Two-electron density-matrix bounds for phosphorane (PH₅) with P–H3 at 3 Å, (10e, 9o)

The model geometry is D3h, with these bond lengths in Å: P–H1, P–H2, P–H4 1.43; P–H3, P–H5 1.49. From there P–H3 is set to 3 Å, the pieces moving rigidly. H is the Coulomb Hamiltonian of 10 electrons in the 9 natural orbitals of a ¹A′ CASSCF/cc-pVDZ solution, with 5 inner orbitals (4 a′, 1 a″) kept full. This finite model is defined by its integrals in double precision, and its lower bounds say nothing about the continuum.

Orbitals (Cs labels; main atomic weights):
1 (a′): σ(P–H5); H5 1s 36%, P 3s 33%
2 (a′): σ(P–H); H1/H2/H4 1s 30%, P 3s 27%, P 3p 25%
3 (a′): σ(P–H1); P 3p 48%, H1 1s 33%
4 (a″): σ(P–H2, P–H4); H2/H4 1s 50%, P 3p 48%
5 (a′): mixed; H3 1s 63%, P 3p 14%
6 (a′): σ*(P–H3); H3 1s 36%, P 3p 23%, H1/H2/H4 1s 20%
7 (a′): σ*(P–H); H5 1s 28%, H1/H2/H4 1s 28%, P 3s 26%
8 (a′): σ*(P–H1); P 3p 49%, H1 1s 33%
9 (a″): σ*(P–H2, P–H4); H2/H4 1s 50%, P 3p 48%

The determinant Φ with occupations |222220000⟩ lies at −343.3872 hartree. E is H's lowest singlet eigenvalue, in millihartree (mEh) from there, and −E will be called the correlation energy. How closely does each positivity condition bound E, and what does it forbid?

Energy bounds are rounded outwards (lower ones down, upper ones up). The gaps and percentages that follow come from the printed numbers, and are rounded down where marked ≥.

⟨H⟩ is linear in the one- and two-electron density matrices (the moments), so its minimum under conditions that every state obeys is a lower bound, here certified in interval arithmetic. The minimizing moments are called the optimum. With annihilators a, occupations n = a†a and their total N, ⟨B†B⟩ ≥ 0 for any linear combination B of monomials aa (D), a†a† (Q) or a†a (G). For aaa (T1) or a†aa (T2), the three-electron terms cancel in ⟨B†B + BB†⟩ ≥ 0. The moments are spin-invariant, and obey the sum rules ⟨X(N − 10)⟩ = ⟨XS_z⟩ = 0 for X = 1 or a†a. So the 10 electrons form 15 singlet and 30 triplet pairs, and the 8 holes 10 and 18. The 990 distinct moments fill blocks of these sizes.
operators | A′ | A″
D, Q, spin 0 | 31 | 14
D, Q, spin 1 | 22 | 14
G, spin 0 | 53 | 28
G, spin 1 | 53 | 28
T1, spin 1/2 | 140 | 100
T1, spin 3/2 | 42 | 42
T2, spin 1/2 | 427 | 302
T2, spin 3/2 | 182 | 142

H couples Φ by V = 143 mEh to a function with occupations |222202000⟩ that lies Δ = 285 above it, so those two alone reach about Δ/2 − √(V² + Δ²/4) = −59. Full CI (2,744 ¹A′ functions) gives a state Ψ with the leading weights |222220000⟩ 0.822, |222202000⟩ 0.138, |220220020⟩ 0.0029, |222020002⟩ 0.0029, |022220200⟩ 0.0016, |221120011⟩ 0.0015 and occupations 1.991, 1.985, 1.976, 1.976, 1.707, 0.299, 0.024, 0.021, 0.021. Ψ proves E ≤ −112.561 and is numerically exact, so a lower bound's gap to that is its own slack. Among cheaper upper bounds, CISD (133 functions) gives −103.2, CISDT (563 functions) gives −105.5 and CISDTQ (1,429 functions) gives −112.377.

In the ladder, Pauli caps each spin orbital at one electron. An eigenvalue is the least value of a condition's mean square over B with coefficients of norm 1, and the last column has those below −10⁻⁵ of the next two conditions, at each optimum.
conditions | E ≥ | gap | gap over −E | seconds | eigenvalues
D | −4512 | 4399.439 | 3908% | 0.6 | Q −2.4, G −8.8
D+Pauli | −3260 | 3147.439 | 2796% | 0.6 | Q −1.0, G −6.8
DQ | −247.4 | 134.839 | 120% | 0.8 | G −0.82, T1 −0.22
DG | −147.4 | 34.839 | 31% | 1.0 | Q −0.069, T1 −0.066
DQG | −131.46 | 18.899 | 17% | 1.1 | T1 −0.0097, T2 −0.014
DQG+T1 | −118.64 | 6.079 | 5.4% | 2.5 | T2 −0.0033
DQG+T2 | −112.892 | 0.331 | 0.29% | 22 | T1 −0.00010
DQG+T1+T2 | −112.887 | 0.326 | 0.29% | 23 | –

D alone lets orbital 1 [σ(P–H5)] hold 2.50 electrons, and Pauli closes 28% of the D gap.

The D+Pauli optimum violates Q, for example on orbital 1 [σ(P–H5)]. For B = a†₁↑a†₁↓, B†B = (1−n₁↑)(1−n₁↓) = 1 − n₁↑ − n₁↓ + n₁↑n₁↓ has the mean 0.002 in Ψ, but −0.911 in that optimum. In all, Q closes 96% of the D+Pauli gap. Imposing this inequality alone gives E ≥ −3126, or 4.4% of the gain from Q.

The DQ optimum violates G, for example on orbitals 1 [σ(P–H5)], 5 [mixed], 6 [σ*(P–H3)] and 7 [σ*(P–H)]. Take B₁ = a†₇↑a₆↓ and B₂ = a†₁↑a₅↓.
rounded mean of | Ψ | DQ
B₁†B₁ = n₆↓(1−n₇↑) = n₆↓ − n₆↓n₇↑ | 0.146 | 0.213
B₂†B₂ = (1−n₁↑)n₅↓ = n₅↓ − n₁↑n₅↓ | 0.004 | −0.009
B₁†B₂ = a†₆↓a₇↑a†₁↑a₅↓ = a†₁↑a†₆↓a₇↑a₅↓ | 0.004 | −0.082
The last column's −0.009 for B₂ is already impossible, and the cross term makes it worse. For B = B₁ + 2B₂, ⟨B†B⟩ = 0.213 − 4×0.009 − 4×0.082 = −0.151, against 0.178 in Ψ. In all, G closes 86% of the DQ gap. Imposing this 2×2 block alone gives E ≥ −246.6, or 0.7% of the gain from G. All of G on these 4 orbitals gives E ≥ −236.8, or 9.1% of that gain.

The DG optimum violates Q, for example on orbitals 2 [σ(P–H)], 5 [mixed] and 6 [σ*(P–H3)]. Take B₁ = a†₆↑a†₆↓, B₂ = a†₅↑a†₅↓ and B₃ = a†₂↑a†₂↓.
rounded mean of | Ψ | DG
B₁†B₁ = (1−n₆↑)(1−n₆↓) = 1 − n₆↑ − n₆↓ + n₆↑n₆↓ | 0.845 | 0.811
B₂†B₂ = (1−n₅↑)(1−n₅↓) = 1 − n₅↑ − n₅↓ + n₅↑n₅↓ | 0.143 | 0.122
B₃†B₃ = (1−n₂↑)(1−n₂↓) = 1 − n₂↑ − n₂↓ + n₂↑n₂↓ | 0.003 | 0.013
B₁†B₂ = a₆↓a₆↑a†₅↑a†₅↓ = a†₅↑a†₅↓a₆↓a₆↑ | −0.345 | −0.329
B₁†B₃ = a₆↓a₆↑a†₂↑a†₂↓ = a†₂↑a†₂↓a₆↓a₆↑ | −0.026 | −0.098
B₂†B₃ = a₅↓a₅↑a†₂↑a†₂↓ = a†₂↑a†₂↓a₅↓a₅↑ | 0.011 | −0.014
For B = B₁ + 2B₂ + 2B₃, the last column gives ⟨B†B⟩ = 0.811 + 4×0.122 + 4×0.013 − 4×0.329 − 4×0.098 − 8×0.014 = −0.469, against 0.033 in Ψ. In all, Q closes 46% of the DG gap. Imposing this 3×3 block alone gives E ≥ −145.6, or 11% of the gain from Q. All of Q on these 3 orbitals gives E ≥ −142.3, or 32% of that gain.

The DQG optimum violates T1, for example on orbitals 2 [σ(P–H)], 5 [mixed] and 6 [σ*(P–H3)]. Take B₁ = a₅↑a₂↓a₂↑ and B₂ = a₆↓a₆↑a₅↑ (braces are anticommutators).
rounded mean of | Ψ | DQG
{B₁†, B₁} = n₂↑n₂↓n₅↑ + (1−n₂↑)(1−n₂↓)(1−n₅↑) = 1 − n₂↑ − n₂↓ − n₅↑ + n₂↑n₂↓ + n₂↑n₅↑ + n₂↓n₅↑ | 0.8432 | 0.8453
{B₂†, B₂} = n₅↑n₆↑n₆↓ + (1−n₅↑)(1−n₆↑)(1−n₆↓) | 0.0034 | 0.0025
{B₁†, B₂} = [n₅↑ + (1−n₅↑)]a†₂↑a†₂↓a₆↓a₆↑ = a†₂↑a†₂↓a₆↓a₆↑ | −0.0260 | −0.0639
In the last column the cross term's size exceeds the Cauchy–Schwarz limit √(0.8453×0.0025) = 0.0460. For B = B₁ + 10B₂, ⟨B†B + BB†⟩ = 0.8453 + 100×0.0025 − 20×0.0639 = −0.1827, against 0.6632 in Ψ. In all, T1 closes 68% of the DQG gap. Imposing this 2×2 block alone gives E ≥ −131.41, or 0.4% of the gain from T1. All of T1 on these 3 orbitals gives E ≥ −131.00, or 3.6% of that gain.

The DQG optimum violates T2, for example on orbitals 6 [σ*(P–H3)] and 7 [σ*(P–H)]. Take B₁ = a†₆↓a₇↑a₆↑ and B₂ = a†₇↓a₇↑a₆↑.
rounded mean of | Ψ | DQG
{B₁†, B₁} = n₆↑(1−n₆↓)n₇↑ + (1−n₆↑)n₆↓(1−n₇↑) = n₆↓ − n₆↑n₆↓ + n₆↑n₇↑ − n₆↓n₇↑ | 0.0042 | 0.0071
{B₂†, B₂} = n₆↑n₇↑(1−n₇↓) + (1−n₆↑)(1−n₇↑)n₇↓ | 0.0051 | 0.0008
{B₁†, B₂} = −[n₆↑n₇↑ − (1−n₆↑)(1−n₇↑)]a†₇↓a₆↓ = (1 − n₆↑ − n₇↑)a†₇↓a₆↓ | 0.0031 | 0.0064
In the last column the cross term's size exceeds the Cauchy–Schwarz limit √(0.0071×0.0008) = 0.0024. For B = B₁ − B₂, ⟨B†B + BB†⟩ = 0.0071 + 0.0008 − 2×0.0064 = −0.0049, against 0.0031 in Ψ. In all, T2 closes 98% of the DQG gap. Imposing this 2×2 block alone gives E ≥ −131.28, or 1.0% of the gain from T2. All of T2 on these 2 orbitals gives E ≥ −131.28, or 1.0% of that gain.

The DQG+T1 optimum violates T2, for example on orbitals 6 [σ*(P–H3)], 7 [σ*(P–H)], 8 [σ*(P–H1)] and 9 [σ*(P–H2, P–H4)]. Take B₁ = a†₈↓a₈↑a₆↑, B₂ = a†₉↓a₉↑a₆↑ and B₃ = a†₇↓a₇↑a₆↑.
rounded mean of | Ψ | DQG+T1
{B₁†, B₁} = n₆↑n₈↑(1−n₈↓) + (1−n₆↑)(1−n₈↑)n₈↓ = n₈↓ + n₆↑n₈↑ − n₆↑n₈↓ − n₈↑n₈↓ | 0.00429 | 0.00399
{B₂†, B₂} = n₆↑n₉↑(1−n₉↓) + (1−n₆↑)(1−n₉↑)n₉↓ | 0.00429 | 0.00399
{B₃†, B₃} = n₆↑n₇↑(1−n₇↓) + (1−n₆↑)(1−n₇↑)n₇↓ | 0.00507 | 0.00347
{B₁†, B₂} = [n₆↑ + (1−n₆↑)]a†₈↑a†₉↓a₉↑a₈↓ = a†₈↑a†₉↓a₉↑a₈↓ | −0.00145 | −0.00167
{B₁†, B₃} = [n₆↑ + (1−n₆↑)]a†₇↓a†₈↑a₈↓a₇↑ = a†₇↓a†₈↑a₈↓a₇↑ | −0.00221 | −0.00212
{B₂†, B₃} = [n₆↑ + (1−n₆↑)]a†₇↓a†₉↑a₉↓a₇↑ = a†₇↓a†₉↑a₉↓a₇↑ | −0.00221 | −0.00212
For B = B₁ + B₂ + B₃, the last column gives ⟨B†B + BB†⟩ = 0.00399 + 0.00399 + 0.00347 − 2×0.00167 − 2×0.00212 − 2×0.00212 = −0.00037, against 0.00191 in Ψ. In all, T2 closes 95% of the DQG+T1 gap. Imposing this 3×3 block alone gives E ≥ −118.62, or 0.3% of the gain from T2. All of T2 on these 4 orbitals gives E ≥ −118.58, or 1.0% of that gain.

The optima's moments, here and above, are uncertified. In this selection, n with no arrow counts both spins.
rounded mean of | Ψ | DQG+T1+T2 | DQG+T1 | DQG | DQ
n₁ | 1.991 | 1.991 | 1.990 | 1.983 | 1.876
n₂ | 1.985 | 1.985 | 1.983 | 1.973 | 1.882
n₃, n₄ | 1.976 | 1.975 | 1.973 | 1.970 | 1.860
n₅ | 1.707 | 1.706 | 1.697 | 1.707 | 1.490
n₆ | 0.299 | 0.299 | 0.308 | 0.309 | 0.609
n₇ | 0.024 | 0.025 | 0.026 | 0.029 | 0.142
n₈, n₉ | 0.021 | 0.022 | 0.025 | 0.029 | 0.140
a†₆↑a†₆↓a₅↓a₅↑ | −0.345 | −0.345 | −0.349 | −0.345 | −0.237
a†₈↑a†₈↓a₃↓a₃↑ | −0.059 | −0.059 | −0.062 | −0.068 | −0.147
a†₇↑a†₇↓a₁↓a₁↑ | −0.043 | −0.043 | −0.048 | −0.056 | −0.100

So −112.887 ≤ E ≤ −112.561. CISD provably holds at least 103.2/131.46 ≥ 78.5% of the correlation energy by DQG, and 103.2/112.887 ≥ 91.4% by DQG+T1+T2.